Frustrating spins 1/2 on a 7-site fragment of the triangular lattice

All 7 sites have spin s = 1/2. H = Σ J Sᵢ·Sⱼ over 9 bonds:
J = 4 on 1–3, 2–5, 3–4, 4–5
J = −1 on 1–4, 2–4, 3–6, 5–7
J = x on 1–2
As x rises from 0, bound the first point x* at which the ground state's total spin changes.

Bounds are rounded outwards (lower ones down, upper ones up), and the intercepts and slopes of the states' lines are rounded up. Percentages come from the printed bounds.

Write H = A + xB. For x ≤ 0, Lieb–Mattis applies to the sublattices {1,2,4} and {3,5,6,7}, of spins 3×1/2 = 3/2 and 4×1/2 = 2, so S = 1/2. Let E be the lowest energy with S = 1/2, and F that of the other 3 sectors. Certified diagonalization (<0.1 s) gives, at x = 0:
S | multiplets | energy ≥ | slope ⟨B⟩ ≤
1/2 | 14 | −8.485 | 0.153
3/2 | 14 | −8.089 | 0.147
5/2 | 6 | −3.839 | 0.251
7/2 | 1 | 2.999 | 0.251

Split B into solvable pieces:
  S₁·S₂ ≥ −(1/2)×(1/2 + 1) = −0.75
So B ≥ −0.75. By Weyl, F ≥ −8.089 − 0.75x while E's state at x = 0 gives E ≤ −8.484 + 0.153x, so x* ≥ 0.395/0.903 ≥ 0.437.

E and F are concave, so they lie above their chords and below their states' lines ⟨A⟩ + x⟨B⟩. The spin holds while one of E's lines is under F's chords, and has changed once one of F's lines is under E's chords. A coarse scan first finds the spin changed at x = 5, so start there.
x = 5: E ≥ −8.42 with line −6.183 − 0.447x, and F ≥ −8.478 (S = 3/2) with line −4.897 − 0.716x.
  −8.484 + 0.153x minus F's chord is −0.395 at 0 and 0.759 at 5, so x* ≥ 5×0.395/1.154 ≥ 1.71.
  −4.897 − 0.716x minus E's chord is 3.588 at 0 and −0.057 at 5, so x* ≤ 5×3.588/3.645 ≤ 4.93.
x = 3: E ≥ −8.166 with line −8.277 + 0.038x, and F ≥ −7.789 (S = 3/2) with line −7.904 + 0.039x.
  [0, 3] is safe: at worst, where two of E's lines meet at 0.207/0.115, −8.208 < −7.909.
  −8.277 + 0.038x minus F's chord is −0.374 at 3 and 0.391 at 5, so x* ≥ 3 + 2×0.374/0.765 ≥ 3.97.
  −4.897 − 0.716x minus E's chord is 1.121 at 3 and −0.057 at 5, so x* ≤ 3 + 2×1.121/1.178 ≤ 4.91.
x = 4.5: E ≥ −8.251 with line −7.226 − 0.227x, and F ≥ −8.121 (S = 3/2) with line −4.912 − 0.712x.
  [3, 4.5] is safe: at worst, where two of E's lines meet at 1.051/0.265, −8.126 < −8.003.
  −6.183 − 0.447x minus F's chord is −0.0735 at 4.5 and 0.06 at 5, so x* ≥ 4.5 + 0.5×0.0735/0.1335 ≥ 4.775.
  −4.897 − 0.716x minus E's chord is 0.132 at 4.5 and −0.057 at 5, so x* ≤ 4.5 + 0.5×0.132/0.189 ≤ 4.850.
x = 4.9: E ≥ −8.377 with line −6.396 − 0.404x, and F ≥ −8.407 (S = 3/2) with line −4.9 − 0.715x.
  −6.396 − 0.404x minus F's chord is −0.093 at 4.5 and 0.0314 at 4.9, so x* ≥ 4.5 + 0.4×0.093/0.1244 ≥ 4.799.
  −4.897 − 0.716x minus E's chord is 0.132 at 4.5 and −0.0284 at 4.9, so x* ≤ 4.5 + 0.4×0.132/0.1604 ≤ 4.830.
x = 4.81: E ≥ −8.3421 with line −6.5943 − 0.3633x, and F ≥ −8.3421 (S = 3/2) with line −4.9028 − 0.715x.
  −6.5943 − 0.3633x minus F's chord is −0.10815 at 4.5 and 0.000327 at 4.81, so x* ≥ 4.5 + 0.31×0.10815/0.108477 ≥ 4.8090.
  −4.9028 − 0.715x minus E's chord is 0.00015 at 4.81 and −0.0293 at 4.9, so x* ≤ 4.81 + 0.09×0.00015/0.02945 ≤ 4.8105.

So 4.8090 ≤ x* ≤ 4.8105. The width is 0.031% of the lower end, and Weyl's bound reached 9.1% of that end. Classical spins start to cant near 1.50. Further diagonalization finds a ground state with S = 3/2 at x = 4.83, 5 and 10.